Casimir bounds for spins 1 on a sawtooth chain of 6 triangles

All 13 sites have spin s = 1. H = Σ J Sᵢ·Sⱼ over 18 bonds:
J = 1 on the path 1–2–…–13, 1–3, 3–5, 5–7, 7–9, 9–11, 11–13
Bound E₀, the lowest of its 1,594,323 energies, by splitting H into solvable pieces.

Bounds are rounded outwards (lower ones down, upper ones up). Gaps, the slack and its shares come from the printed numbers.

If H is a sum of pieces, E₀ is at least the sum of their lowest eigenvalues. S(A) sums the spins on the sites A, so S(A)² = Σ s(s+1) + 2Σ Sᵢ·Sⱼ. Two such spins of sizes a and b, coupled to c (written a ⊗ b → c), have S(A)·S(B) = [c(c+1) − a(a+1) − b(b+1)]/2. Images are under the 8 symmetries generated by (12 13), (1 2) and (1 12)(2 13)(3 11)(4 10)(5 9)(6 8).

Minimizing each bond, E₀ ≥ −18×1×(1 + 1) = −36. That would need S₃·S(1,2,4,5) = −4×2 = −8, below its minimum −5.

A star is a site with some of its neighbours. A linear program shares the couplings among stars:
  0.5 S₃·S(1,2,4,5) ≥ −0.5×1×(4 + 1) = −2.5; likewise S₁₁·S(9,10,12,13)
  0.5 S₅·S(3,4,6,7) ≥ −0.5×1×(4 + 1) = −2.5; likewise S₉·S(7,8,10,11)
  0.5 S₇·S(5,6,8,9) ≥ −0.5×1×(4 + 1) = −2.5
  0.5 S₁·S(2,3) ≥ −0.5×1×(2 + 1) = −1.5; likewise S₂·S(1,3), S₁₂·S(11,13) and S₁₃·S(11,12)
  0.5 S₄·S(3,5) ≥ −0.5×1×(2 + 1) = −1.5; likewise S₁₀·S(9,11)
  0.5 S₆·S(5,7) ≥ −0.5×1×(2 + 1) = −1.5; likewise S₈·S(7,9)
Pairs in several pieces get their full J: 2×0.5 = 1 on 1–2, 1–3, 3–4, 3–5, 4–5, 5–6, 5–7, 6–7 (and pairs equivalent by symmetry). So E₀ ≥ −2×2.5 − 2×2.5 − 2.5 − 4×1.5 − 2×1.5 − 2×1.5 = −24.5. No weights do better: ⟨Sᵢ·Sⱼ⟩ = −2 on 1–2, 3–4, 10–11, 12–13; −1 on 1–3, 2–3, 3–5, 4–5, 9–10, 9–11, 11–12, 11–13; −1.75 on 5–6, 8–9; −1.25 on 5–7, 6–7, 7–8, 7–9 obeys all such inequalities at this energy. But it makes S(5,6,7)² = 6 + 2×(−1.75 − 2×1.25) = −2.5, below its minimum 0.

Adding triangles:
  0.5 S(1,2,3)² ≥ 0; likewise S(11,12,13)²
  0.5 S(3,4,5)² ≥ 0; likewise S(9,10,11)²
  0.5 S(5,6,7)² ≥ 0; likewise S(7,8,9)²
Subtract the squares' s(s+1) terms, 9×2 = 18. So E₀ ≥ −18.

S(A)², S(B)² and S(A)·S(B) commute, so mixed pieces are solvable too, bonded or not:
  0.48 S₃·S(1,2,4,5) + 0.08 S(1,2,4,5)² is least at 1 ⊗ 3 → 2: 0.48×(−4) + 0.08×12 = −0.96 [2 images]
  −0.064 S(3,8)·S(5,6,7) + 0.064 S(5,6,7)² is least at 2 ⊗ 1 → 3: −0.064×2 + 0.064×2 = 0 [2 images]
  −0.16 S(4,5)·S(1,2,3) + 0.02 S(4,5)² + 0.1 S(1,2,3)² is least at 2 ⊗ 1 → 3: −0.16×2 + 0.02×6 + 0.1×2 = 0 [2 images]
  −0.064 S(4,9)·S(5,6,7) + 0.064 S(5,6,7)² is least at 2 ⊗ 1 → 3: −0.064×2 + 0.064×2 = 0 [2 images]
  0.248 S₅·S(3,4,6,7) + 0.032 S(3,4,6,7)² is least at 1 ⊗ 3 → 2: 0.248×(−4) + 0.032×12 = −0.608 [2 images]
  0.376 S₇·S(5,6,8,9) + 0.064 S(5,6,8,9)² is least at 1 ⊗ 2 → 1: 0.376×(−3) + 0.064×6 = −0.744
  0.32 S₃·S(1,2) + 0.32 S(1,2)² is least at 1 ⊗ 1 → 0: 0.32×(−2) + 0.32×2 = 0 [2 images]
  0.616 S₄·S(3,5) + 0.248 S(3,5)² is least at 1 ⊗ 1 → 0: 0.616×(−2) + 0.248×2 = −0.736 [2 images]
  0.368 S₆·S(5,7) + 0.092 S(5,7)² is least at 1 ⊗ 2 → 1: 0.368×(−3) + 0.092×6 = −0.552 [2 images]
Pairs in several pieces get their full J: 0.64 + 0.2 + 0.16 = 1 on 1–2; 0.48 + 0.32 + 0.2 = 1 on 1–3; 0.16 − 0.16 = 0 on 1–4, 1–5; 0.616 + 0.48 + 0.064 − 0.16 = 1 on 3–4; 0.496 + 0.48 + 0.248 − 0.064 − 0.16 = 1 on 3–5; 0.064 − 0.064 = 0 on 3–6, 3–7, 4–6, 4–7; 0.616 + 0.248 + 0.16 + 0.04 − 0.064 = 1 on 4–5; 0.368 + 0.248 + 3×0.128 = 1 on 5–6; 0.376 + 0.248 + 0.184 + 2×0.128 − 0.064 = 1 on 5–7; 0.128 − 2×0.064 = 0 on 5–8, 5–9, 6–8; 0.376 + 0.368 + 2×0.128 + 0.064 − 0.064 = 1 on 6–7 (and pairs equivalent by symmetry). Subtract the squares' s(s+1) terms, 5.24×2 = 10.48. So E₀ ≥ −2×0.96 − 2×0.608 − 0.744 − 2×0.736 − 2×0.552 − 10.48 = −16.936.

Any state's mean energy bounds E₀ from above. A collinear state with 3, 7, 11 down frustrates 1–2, 4–5, 5–6, 8–9, 9–10, 12–13 and gives −12×1 + 6×1 = −6. In a coupled state Sᵢ acts as gᵢS(A) (projection theorem), with g = 1 at first. Joining A to B adds the energy K times the product S(A)·S(B), where K = Σ J gᵢgⱼ over the bonds between them:
  Align S(4,6) to 2: g = 1/2.
  S₁₁ with S₁₃, 1 ⊗ 1 → 1: product (2 − 2 − 2)/2 = −1, K = 1, energy −1; g scales by 1/2 and 1/2.
  S(11,13) with S₁₂, 1 ⊗ 1 → 0: product (0 − 2 − 2)/2 = −2, K = 2×1×(1/2) = 1, energy −2.
  S₇ with S₈, 1 ⊗ 1 → 1: product (2 − 2 − 2)/2 = −1, K = 1, energy −1; g scales by 1/2 and 1/2.
  S(7,8) with S₁₀, 1 ⊗ 1 → 2: product (6 − 2 − 2)/2 = 1, K = 0, energy 0; g scales by 1/2 and 1/2.
  S₁ with S₃, 1 ⊗ 1 → 1: product (2 − 2 − 2)/2 = −1, K = 1, energy −1; g scales by 1/2 and 1/2.
  S(4,6) with S₅, 2 ⊗ 1 → 1: product (2 − 6 − 2)/2 = −3, K = 2×1×(1/2) = 1, energy −3; g scales by (6 − 3)/2 = 3/2 and −1/2.
  S(7,8,10) with S₉, 2 ⊗ 1 → 1: product (2 − 6 − 2)/2 = −3, K = 2×1×(1/4) + 1×(1/2) = 1, energy −3; g scales by (6 − 3)/2 = 3/2 and −1/2.
  S(4,5,6) with S(7,8,9,10), 1 ⊗ 1 → 0: product (0 − 2 − 2)/2 = −2, K = 1×(−1/2)×(3/8) + 1×(3/8)×(3/4) = 3/32, energy −0.1875.
  S(1,3) with S₂, 1 ⊗ 1 → 0: product (0 − 2 − 2)/2 = −2, K = 2×1×(1/2) = 1, energy −2.
So E₀ ≤ −3×1 − 2×2 − 2×3 − 0.1875 = −13.1875, with S = 0.

method | certified E₀ | relative gap to −14.444
18 bonds | ≥ −36.000 | 149%
+ 63 stars | ≥ −24.500 | 70%
+ 6 triangles | ≥ −18.000 | 25%
17 pieces as above | ≥ −16.936 | 17%
best mixed pieces found on pairs, ≤ 6 connected sites, stars or bicliques (0.2 s) | ≥ −16.657 | 15%
SDP, ⟨O†O⟩ ≥ 0 for O linear in the spins (31 moments, <0.1 s) | ≥ −18.001 | 25%
SDP, O quadratic (934 moments, 0.6 s) | ≥ −15.117 | 4.7%
collinear | ≤ −6.000 | 58%
coupled | ≤ −13.187 | 8.7%
matrix-product state (80 multiplets kept, S = 1, 1 s) | ≤ −14.444 | 0

Uncertified ⟨Sᵢ·Sⱼ⟩, averaged over images, in the matrix-product state (coupled state in brackets): −1.000 (−1.000) on 1–2, −0.857 (−1.000) on 1–3, −0.793 (0.000) on 3–4, −0.176 (0.000) on 3–5, −1.194 (−1.500) on 4–5, −1.090 (−1.125) on 5–6, −0.185 (−0.188) on 5–7, −1.069 (−0.781) on 6–7. The last split's slack, −14.444 + 16.936 = 2.492, divides among its pieces by how far their means in that state (from unrounded correlations) exceed their minima:
piece | mean | minimum | share with images
0.616 S₄·S(3,5) + 0.248 S(3,5)² | −0.32 | −0.736 | 33%
−0.16 S(4,5)·S(1,2,3) + 0.02 S(4,5)² + 0.1 S(1,2,3)² | 0.134 | 0 | 11%
0.248 S₅·S(3,4,6,7) + 0.032 S(3,4,6,7)² | −0.474 | −0.608 | 11%
−0.064 S(3,8)·S(5,6,7) + 0.064 S(5,6,7)² | 0.127 | 0 | 10%
−0.064 S(4,9)·S(5,6,7) + 0.064 S(5,6,7)² | 0.126 | 0 | 10%
0.32 S₃·S(1,2) + 0.32 S(1,2)² | 0.091 | 0 | 7%
0.368 S₆·S(5,7) + 0.092 S(5,7)² | −0.461 | −0.552 | 7%
0.48 S₃·S(1,2,4,5) + 0.08 S(1,2,4,5)² | −0.889 | −0.96 | 6%
0.376 S₇·S(5,6,8,9) + 0.064 S(5,6,8,9)² | −0.63 | −0.744 | 5%